The mixture A₄B₄ in a one-dimensional trap, with contact forces

Four bosons A of mass 3 and four bosons B of mass 2 move in ℝ, each with p²/2m + ½mx² (ħ = ω = 1). A pair at distance r has V = 0.25δ(r) for AA, V = 0.5δ(r) for AB and V = 0.25δ(r) for BB. E is the ground-state energy.

Bounds, including those on the pairs' levels, are rounded outwards (lower ones down, upper ones up). The gap and its percentage come from the printed numbers.

The total mass is 12 + 8 = 20. Post's identity makes H − 1/2 a sum of pair terms ½wp² + ½kr² + V, with k = mm′/20 and w = (m + m′)²/(20mm′). For gδ(r) the lowest level is η√(wk), where 2Γ(¾ − η/2)/Γ(¼ − η/2) = −γ and γ = g/(w³k)^¼.
pair | number | k | w | √(wk) | γ | η | level ≥
AA | 6 | 9/20 | 1/5 | 0.3000 | 1.0206 | 0.8981 | 0.2694
AB | 16 | 3/10 | 5/24 | 0.2500 | 2.191 | 1.1086 | 0.2771
BB | 6 | 1/5 | 1/5 | 0.2000 | 1.250 | 0.9531 | 0.1906
So E ≥ 0.5 + 6 × 0.2694 + 16 × 0.2771 + 6 × 0.1906 = 7.6936.

The internal kinetic energy of A₄ and B₄ can be reshared, since any normalized mix of pᵢ − P/N, pⱼ − P′/N′ and two species' relative momentum is conjugate to r, with P and P′ their total momenta. A share s from N bosons of total mass M gives like pairs w = 4s/M, and n unlike pairs √w = Σ√(s(N − 1)²/Mn) + √((M + M′)²/20MM′n). A gives 0.48 (was 3/5) to AA and 0.52 (was 2/5) to AB; B gives 0.67 (was 3/5) to AB and 0.33 (was 2/5) to BB (20 ms to optimize).
pair | w, rounded down | √(wk) | γ | η | level ≥
AA | 0.48 × 1/3 ≥ 0.16000 | 0.26833 | 1.20655 | 0.94334 | 0.2531
AB | [√(0.52 × 3/64) + √(0.67 × 9/128) + √(5/384)]² ≥ 0.23744 | 0.2669 | 1.986 | 1.0820 | 0.2887
BB | 0.33 × 1/2 ≥ 0.16500 | 0.1817 | 1.444 | 0.9932 | 0.1804
Now E ≥ 0.5 + 6 × 0.2531 + 16 × 0.2887 + 6 × 0.1804 = 7.7202.

From above take exp(−½Σar²), with a = 0.33 for AA, 0.11 for AB and 0.15 for BB. A pair has ⟨r²⟩ = (1/2)R and ⟨δ⟩ = 1/√(πR), where R is its resistance in a network of conductances a. Modes within A have stiffness 4 × 0.33 + 4 × 0.11 = 1.76 and within B have stiffness 4 × 0.11 + 4 × 0.15 = 1.04. Energies are rounded up.
pair | R | (1/4)a(1/m + 1/m′) | (1/4)kR | ⟨V⟩ | all such pairs
AA | 2/1.76 ≈ 1.1364 | 0.0550 | 0.1279 | 0.1324 | 1.8918
AB | (3/4)/1.76 + (3/4)/1.04 + 1/1.760 ≈ 1.7155 | 0.0230 | 0.1287 | 0.2154 | 5.8736
BB | 2/1.04 ≈ 1.923 | 0.0375 | 0.0962 | 0.1018 | 1.4130
With the centre of mass, E ≤ 9.6784.

So 7.7202 ≤ E ≤ 9.6784. The gap 1.9582 is 40% of the trial state's Σ|⟨V⟩| = 4.85, and resharing gained little. Gaussians of the unrounded widths overshoot the reshared levels by totals of 0.2544 for AA, 1.4400 for AB and 0.2343 for BB, leaving 0.0295 for the trial state's extra kinetic energy and rounding.

Changing only AB gives:
V for AB | A's share to AB | Post | reshared | upper
−0.5δ(r) | 0.871 | −6.145 | −3.532 | 0.352
0.25δ(r) | 0.41 | 6.927 | 6.927 | 7.837
δ(r) | 0.62 | 8.344 | 8.481 | 12.821